Sums of squares for a spin-½ chain of period two with XXZ, YY, XZ, X and Z terms

Each cell n ∈ ℤ has two spins ½, with Pauli matrices (Xₙ, Yₙ, Zₙ) and (X′ₙ, Y′ₙ, Z′ₙ), and

H = Σₙ [XₙX′ₙZₙ₊₁ − Y′ₙYₙ₊₁ − XₙZ′ₙ − 0.5 (X′ₙ + Zₙ)].

Bound the ground-state energy per cell, e, by writing H as a constant plus squares.

Bounds are rounded outwards (lower ones down, upper ones up), but values after ≈ are rounded to the nearest. Gaps come from the printed numbers.

Term by term, e ≥ −4. Anticommuting terms do better: (−Y′₁Y₂ + X₂X′₂Z₃ − X₂Z′₂ − 0.5Z₂)² = 3.25, which leaves −0.5X′₁, so e ≥ −√3.25 − 0.5 ≥ −2.303.

A square A†A has a nonnegative mean, and a Pauli string's lies in [−1, 1]. Write ≃ for equality once summed over translates.
A = 5 − 4X′₁ − 2X₁Z′₁ − 2Y′₁Y₂ has A†A = 49 − 40X′₁ − 20X₁Z′₁ − 20Y′₁Y₂.
B = 6 − 2Z₂ − 3Y′₁Y₂ − 3X₂Z′₂ + 4X₂X′₂Z₃ has B†B = 74 − 24Z₂ − 36Y′₁Y₂ − 36X₂Z′₂ + 48X₂X′₂Z₃ ≃ 74 − 24Z₁ − 36X₁Z′₁ − 36Y′₁Y₂ + 48X₁X′₁Z₂.
The summand of H is then ≃ (1/80) A†A + (1/48) B†B − 517/240, so e ≥ −517/240 ≈ −2.1542.

Matrix-product states of bond dimension χ give e ≤ −2.040 (χ = 2) and −2.0503 (χ = 4 to 32). From its unrounded means, the best has ⟨A†A⟩ = 2.6 and ⟨B†B⟩ = 3.4. With their weights these contribute 0.033 + 0.071 = 0.104, which up to rounding is its excess over −517/240. The best product state found has −1.5790, which puts the correlation energy at about 0.4713. Gaps to −2.0503 below are fractions of that.

A semidefinite program finds the best squares built from all strings, of limited length, in a window of sites (ordered 1, 1′, 2, …), with leftover terms of H bounded by their size:

most factors | most sites spanned | window | strings | e ≥ | gap | time
1 | 1 | 4 | 13 | −3.00001 | 202% | 0.02 s
1 | 1 | 12 | 37 | −3.00001 | 202% | 0.03 s
2 | 2 | 4 | 40 | −2.358 | 65% | 0.04 s
2 | 2 | 10 | 112 | −2.088 | 8.0% | 0.8 s
2 | 3 | 6 | 100 | −2.065 | 3.1% | 0.5 s
3 | 3 | 4 | 112 | −2.351 | 64% | 0.3 s
3 | 3 | 6 | 208 | −2.0573 | 1.5% | 5 s
2 | 3 | 10 | 184 | −2.0590 | 1.8% | 7 s

So −2.0573 ≤ e ≤ −2.0503. The lower bound comes from the row (3, 3, 6), by a separate certificate that is not printed. The row (2, 3, 6) falls from −2.065 to −2.091 when the squares may not use Xₙ anywhere, −2.081 without X′ₙZₙ₊₁, −2.080 without Y′ₙZₙ₊₁, −2.078 without Z′ₙ, −2.074 without XₙYₙ₊₁, −2.069 without Yₙ, −2.067 without Y′ₙ and −2.066 without Z′ₙZₙ₊₁. Other strings, which it uses no more than these, were not tested.

uncertified mean | best row's optimum | trial state
XₙX′ₙZₙ₊₁ | −0.513 | −0.506
Y′ₙYₙ₊₁ | 0.530 | 0.524
XₙZ′ₙ | 0.447 | 0.448
X′ₙ | 0.676 | 0.673
Zₙ | 0.459 | 0.472